The lowest S° level of four bosons on a centre of charge 18, by projecting the repulsion

Four identical spinless bosons of unit mass and charge −1 move around a fixed charge Z = 18. In the continuum and in atomic units, H = Σᵢ(pᵢ²/2 − 18/rᵢ) + Σᵢ<ⱼ 1/rᵢⱼ. The sector S° has L = 0 and odd parity, with multiplets at E₁ ≤ E₂ ≤ …. Enclose E₁.

Bounds and ranges are rounded outwards (lower ends down, upper ends up), with the blocks' levels rounded down. The shares kept and each step's gap come from the printed numbers.

Without repulsion the orbitals lie at −162/n², and S° begins with 1s2p3p4p and 1s2p3d4d at −230.625. So E₁ ≥ −230.625. As Z → ∞ the lowest level becomes 93.3% 1s2p3p4p and 6.7% 1s2p3d4d. The hydrogenic Slater integrals of 1s2p3p4p, in units of Z, are F⁰ = 59/243, G¹ = 112/2187 for 1s2p; F⁰ = 1783/16384, G¹ = 891/65536 for 1s3p; F⁰ = 120149/1953125, G¹ = 270144/48828125 for 1s4p; F⁰ = 36697/390625, F² = 2022/78125, G⁰ = 96768/9765625, G² = 110592/9765625 for 2p3p; F⁰ = 1457/26244, F² = 65/6561, G⁰ = 560/177147, G² = 2128/531441 for 2p4p; F⁰ = 0.04749, F² = 0.01645, G⁰ = 0.004428, G² = 0.005304 for 3p4p.

For a projector P on pair functions, Cauchy–Schwarz gives 1/r₁₂ ≥ P(P r₁₂ P)⁻¹P (Bazley). With a single function this replaces ⟨1/r₁₂⟩ by 1/⟨r₁₂⟩. At Z = 18 the six pairs of 1s2p3p4p S° are:
pair | number | ⟨1/r₁₂⟩ | ⟨r₁₂⟩ | share kept
1s2p P° | 1 | F⁰ + G¹/3 = 4.678 | 0.2838 | 75%
1s3p P° | 1 | F⁰ + G¹/3 = 2.040 | 0.6990 | 70%
1s4p P° | 1 | F⁰ + G¹/3 = 1.140 | 1.281 | 68%
2p3p Pᵉ | 1 | F⁰ − F²/5 − G⁰ + G²/5 = 1.460 | 0.7661 | 89%
2p4p Pᵉ | 1 | F⁰ − F²/5 − G⁰ + G²/5 = 0.9212 | 1.317 | 82%
3p4p Pᵉ | 1 | F⁰ − F²/5 − G⁰ + G²/5 = 0.7350 | 1.491 | 91%
Summed over pairs, that keeps 8.47 of a repulsion of 11.0. With 1s2p3d4d mixed in, the first-order repulsion is 0.60801Z = 10.9.

Let P cover all pairs from 1s, 2p–4p, 3d–4d, so that a boson outside this set feels no repulsion. Lower all omitted orbitals of each l to the first of them, written for instance ≥5p (Fox). This comparison Hamiltonian splits into blocks. The inner block, with all four in the set, has 26 states, starting at −221.604. The others have infinitely degenerate levels. Here are the lowest few, one for each symmetry of the core, which is named by its largest component:
1s2p3p Pᵉ + ≥5p: −213.806 − 162/25 ≥ −220.286
1s2p3d D° + ≥5d: −213.449 − 162/25 ≥ −219.929
1s2p P° + ≥4f, ≥4f: −198.746 − 162/16 − 162/16 ≥ −218.996
1s3d4d Fᵉ + ≥4f: −186.682 − 162/16 ≥ −196.807
No such block undercuts −221.604, so E₁ ≥ −221.604.

Next we add hydrogenic shells or compact orbitals r^(l+j) exp(−14.4r), j = 0, 1, …, whose one-boson levels are also replaced by lower bounds. Compact (1,1) means one s and one p in all. At each step E₁ lies above the lesser of the two block columns, and below full CI in the same orbitals, all verified in interval arithmetic. Gaps are relative to 10.453, the best CI energy's rise above −230.625, and times leave out the integrals and the other moves.
step | added | states | inner block's lowest level | lowest other block | CI | gap | seconds | other moves tried, and their gaps
1 | 1s, 2p–4p, 3d–4d | 26 | −221.604 | Pᵉ + ≥5p at −220.286 | −219.689 | 18% | 0.2 | –
2 | compact (1,1) | 64 | −220.879 | Pᵉ + ≥5p at −219.623 | −219.827 | 10% | 0.07 | 5p, 5d: 15%
3 | compact (2,2,1) | 240 | −220.536 | Pᵉ + ≥5p at −219.356 | −219.938 | 5.7% | 0.2 | 5p, 5d: 6.9%
4 | 5p, 5d | 592 | −220.466 | P° + ≥4f, ≥4f at −218.384 | −220.119 | 3.3% | 0.4 | compact (3,3,2,1): 3.8%; 4f: 5.7%
5 | compact (3,3,2,1) | 1735 | −220.359 | P° + ≥4f, ≥4f at −218.336 | −220.144 | 2.1% | 0.4 | 6p, 6d: 2.9%; 4f: 3.3%
6 | compact (5,4,3,2) | 4336 | −220.303 | P° + ≥4f, ≥4f at −218.311 | −220.158 | 1.4% | 0.9 | 6p, 6d: 1.8%; 4f: 2.0%
7 | compact (7,6,5,4,3) | 24622 | −220.253 | P° + ≥4f, ≥4f at −218.283 | −220.170 | 0.79% | 6.4 | 6p, 6d: 1.3%; 4f: 1.4%
8 | 6p, 6d | 32976 | −220.251 | P° + ≥4f, ≥4f at −218.283 | −220.172 | 0.76% | 6.7 | 4f: 0.77%
Thus −220.251 ≤ E₁ ≤ −220.172, from step 8.

These diagnostics are uncertified, and use unrounded values. The last CI state's repulsion of 9.96 comes mainly from the pair symmetries below. The fourth column is the share that the projection misses in each step's own CI state. The last is how far the lowest inner level, whichever state that then is, falls if this symmetry's repulsion is dropped.
symmetry | pairs | repulsion | missed at steps 1–8 | fall
P° | 2.87 | 7.00 | 21%, 5.9%, 3.5%, 3.2%, 2.1%, 1.6%, 1.0%, 1.0% | 7.33
Pᵉ | 2.87 | 2.62 | 9.1%, 4.9%, 1.8%, 0.71%, 0.34%, 0.15%, 0.050%, 0.048% | 2.84
D | 0.13 | 0.186 | 14%, 14%, 3.7%, 1.8%, 0.51%, 0.27%, 0.097%, 0.094% | 2.51
D° | 0.13 | 0.161 | 10%, 9.8%, 5.6%, 3.3%, 1.4%, 0.76%, 0.26%, 0.26% | 2.08
In all 0.075 is missed, 98% of it in P° pairs, against a last gap of 0.079. Traces aside, the CI state (in brackets, the inner block's) has 1.000 (1.000) s, 2.866 (2.876) p and 0.134 (0.124) d bosons, and in unscreened orbitals it includes 86.7% (87.3%) 1s2p3p4p, 6.2% (5.7%) 1s2p3d4d, 4.8% (4.7%) 1s2p3p5p and 0.50% (0.48%) 1s2p4p5p.

Only a core of unnatural parity couples with a free boson to S°. The S° continuum starts at the lowest Pᵉ level of three bosons, which a separate calculation puts in [−212.643, −212.641]. So E₁ is bound by 7.529 to 7.610. With the inner block's next level in place of its lowest, the lower bound on E₂ first clears −220.172 at step 4, with −220.132, and reaches −219.860 at step 8, which proves E₂ − E₁ ≥ 0.312.

Beyond first order, Δ = E₁ + (205/288)Z² − 0.60801Z lies in [−0.571, −0.491]. Projection and CI at other charges give:
Z = 6 (1s, 2p–6p, 3d–6d, 4f–5f, 5g + 25 compact): E₁ in [−22.481, −22.467], Δ in [−0.505, −0.490]
Z = 10 (1s, 2p–6p, 3d–6d, 4f + 25 compact): E₁ in [−65.626, −65.591], Δ in [−0.526, −0.490]